When does a Dirac level dive? Critical couplings of the softened Coulomb field (1 − e^(−25r))/r in two dimensions

In the continuum in two dimensions (ħ = c = 1, unit mass), the radial Dirac equations are G′ + κG/r = (1 + E − V)F and F′ − κF/r = (1 − E + V)G. Here V = −ζf, with f = (1 − e^(−25r))/r. For κ = −1/2, 1/2 and −3/2, bound the ζ at which the lowest level reaches the lower continuum, E = −1. Errors are relative to that ζ.

Bounds are rounded outwards (lower ones down, upper ones up). Errors come from the printed numbers.

At E = −1, eliminating F leaves the form ∫[(G′ + κG/r)²/(ζf) + (2 − ζf)G²] dr, which is positive until the level dives. Completing the square with any y(r) gives ζ ≥ inf L, where L = (2 + y′ − 2κy/r)/((1 + y²)f). Setting the form to zero for a trial G, with averages in G², gives ζ ≤ (1 + √(1 + PK))/P, with P = ⟨f⟩ and K = ⟨(G′/G + κ/r)²/f⟩. From a simple start, and with coefficients from convex optimization, each step adds the term that does best and can be rounded and proved in interval arithmetic, with near ties going to the shorter formula. A few of the others, picked by rank, are compared with it, using unrounded and uncertified optima. The tables give L at a few radii, the lower bound's error, and the time to round and prove it. Errors are measured from the middle of a validated node count's interval.

Take κ = −1/2.
1. With y = 0.8, L = (2 + 0.8/r)/(1.64f) ≥ 0.663, tightest at r ≈ 0.10.
2. Adding r/(0.2 + r) removes 94% of the error. That gain would be 95% as large with ln(1 + 10r) and 37% with r e^(−20r). With y = 0.04 + 1.81r/(0.2 + r), y′ + y/r = 0.04/r + 9.05(2 + 5r)/(1 + 5r)² and L ≥ 0.953, tightest at r ≈ 0.034 and 0.29.
3. Adding r/√(0.04 + r²) removes 39% of the error. That gain would be 93% as large with √r and 15% with 1/(0.05 + r). With y = 0.009 + 2.36r/(0.2 + r) − 0.33r/√(0.04 + r²), y′ + y/r = 0.009/r + 11.8(2 + 5r)/(1 + 5r)² − 1.65(2 + 25r²)/(1 + 25r²)^(3/2) and L ≥ 0.96, tightest at r ≈ 0.13 and 0.37.
A node count gives 0.9707 < ζ < 0.9708.
step | L(0.01) | L(0.051) | L(0.14) | L(0.39) | L(1) | error | time
1 | 2.260 | 0.763 | 0.679 | 0.963 | 1.707 | 32% | 8 ms
2 | 1.016 | 0.955 | 0.959 | 0.958 | 1.118 | 1.8% | 30 ms
3 | 0.964 | 0.970 | 0.961 | 0.961 | 1.064 | 1.1% | 90 ms
G = √r e^(−4.5r) has P = 225/34 ≈ 6.61765 and K = ⟨4.5²/f⟩ ≈ 4.61190, so ζ ≤ 1.000 (3.0%).

Take κ = 1/2.
1. With y = −0.8, L = (2 + 0.8/r)/(1.64f) ≥ 0.66, tightest at r ≈ 0.10.
2. Adding 1/√r removes 89% of the error. That gain would be 91% as large with 1/(0.05 + r). With y = 0.9 − 0.547/√r, y′ − y/r = −0.9/r + 0.8205/r^(3/2) and L ≥ 1.185, tightest at r ≈ 0.047 and 0.33.
3. Adding r e^(−5r) removes 50% of the error. That gain would be 90% as large with 1/(0.05 + r). With y = 1.1 − 0.56/√r − 1.9r e^(−5r), y′ − y/r = −1.1/r + 0.84/r^(3/2) + 9.5r e^(−5r) and L ≥ 1.217, tightest at r ≈ 0.064 and 0.46.
A node count gives 1.24863 < ζ < 1.24864.
step | L(0.009) | L(0.043) | L(0.12) | L(0.33) | L(1) | error | time
1 | 2.48 | 0.82 | 0.67 | 0.89 | 1.71 | 47% | 8 ms
2 | 1.562 | 1.187 | 1.231 | 1.185 | 1.708 | 5.1% | 60 ms
3 | 1.593 | 1.226 | 1.222 | 1.221 | 1.412 | 2.5% | 0.1 s
G = r^(3/2) e^(−7.7r) has P ≈ 4.84901 and K = ⟨(2/r − 7.7)²/f⟩ ≈ 6.12678, so ζ ≤ 1.35 (8.1%). G = r^(5/2) e^(−13r^(1/3)) has P ≈ 4.02702 and K = ⟨(3/r − 13/(3r^(2/3)))²/f⟩ ≈ 3.82638, so ζ ≤ 1.2543 (0.45%).

Take κ = −3/2.
1. With y = 0.9, L = (2 + 2.7/r)/(1.81f) ≥ 1.69, tightest at r ≈ 0.15.
2. Adding r/(0.2 + r) removes 95% of the error. That gain would be 93% as large with e^(−5r). With y = 0.08 + 1.722r/(0.2 + r), y′ + 3y/r = 0.24/r + 8.61(4 + 15r)/(1 + 5r)² and L ≥ 1.94, tightest at r ≈ 0.086 and 0.41.
3. Adding r e^(−2r) removes 89% of the error. That gain would be 78% as large with e^(−5r). With y = 0.0272 + 2.33r/(0.2 + r) − 1.851r e^(−2r), y′ + 3y/r = 0.0816/r + 11.65(4 + 15r)/(1 + 5r)² + 3.702(r − 2)e^(−2r) and L ≥ 1.9511, tightest at r ≈ 0.13, 0.27 and 1.3.
A node count gives 1.95251 < ζ < 1.95252.
step | L(0.03) | L(0.089) | L(0.18) | L(0.39) | L(1) | error | time
1 | 2.89 | 1.78 | 1.71 | 1.92 | 2.60 | 13% | 20 ms
2 | 2.028 | 1.941 | 1.951 | 1.941 | 2.059 | 0.64% | 40 ms
3 | 1.9547 | 1.9517 | 1.9514 | 1.9531 | 1.9554 | 0.072% | 0.2 s
G = r^(3/2) e^(−9.1r) has P ≈ 5.61302 and K = ⟨9.1²/f⟩ ≈ 18.4741, so ζ ≤ 2.002 (2.5%). G = r^(5/2) e^(−14r^(1/3)) has P ≈ 4.88342 and K = ⟨(1/r − 14/(3r^(2/3)))²/f⟩ ≈ 14.7732, so ζ ≤ 1.9561 (0.18%).

The local and trial bounds alone prove that κ = −1/2 dives before κ = 1/2, and prove that κ = 1/2 dives before κ = −3/2.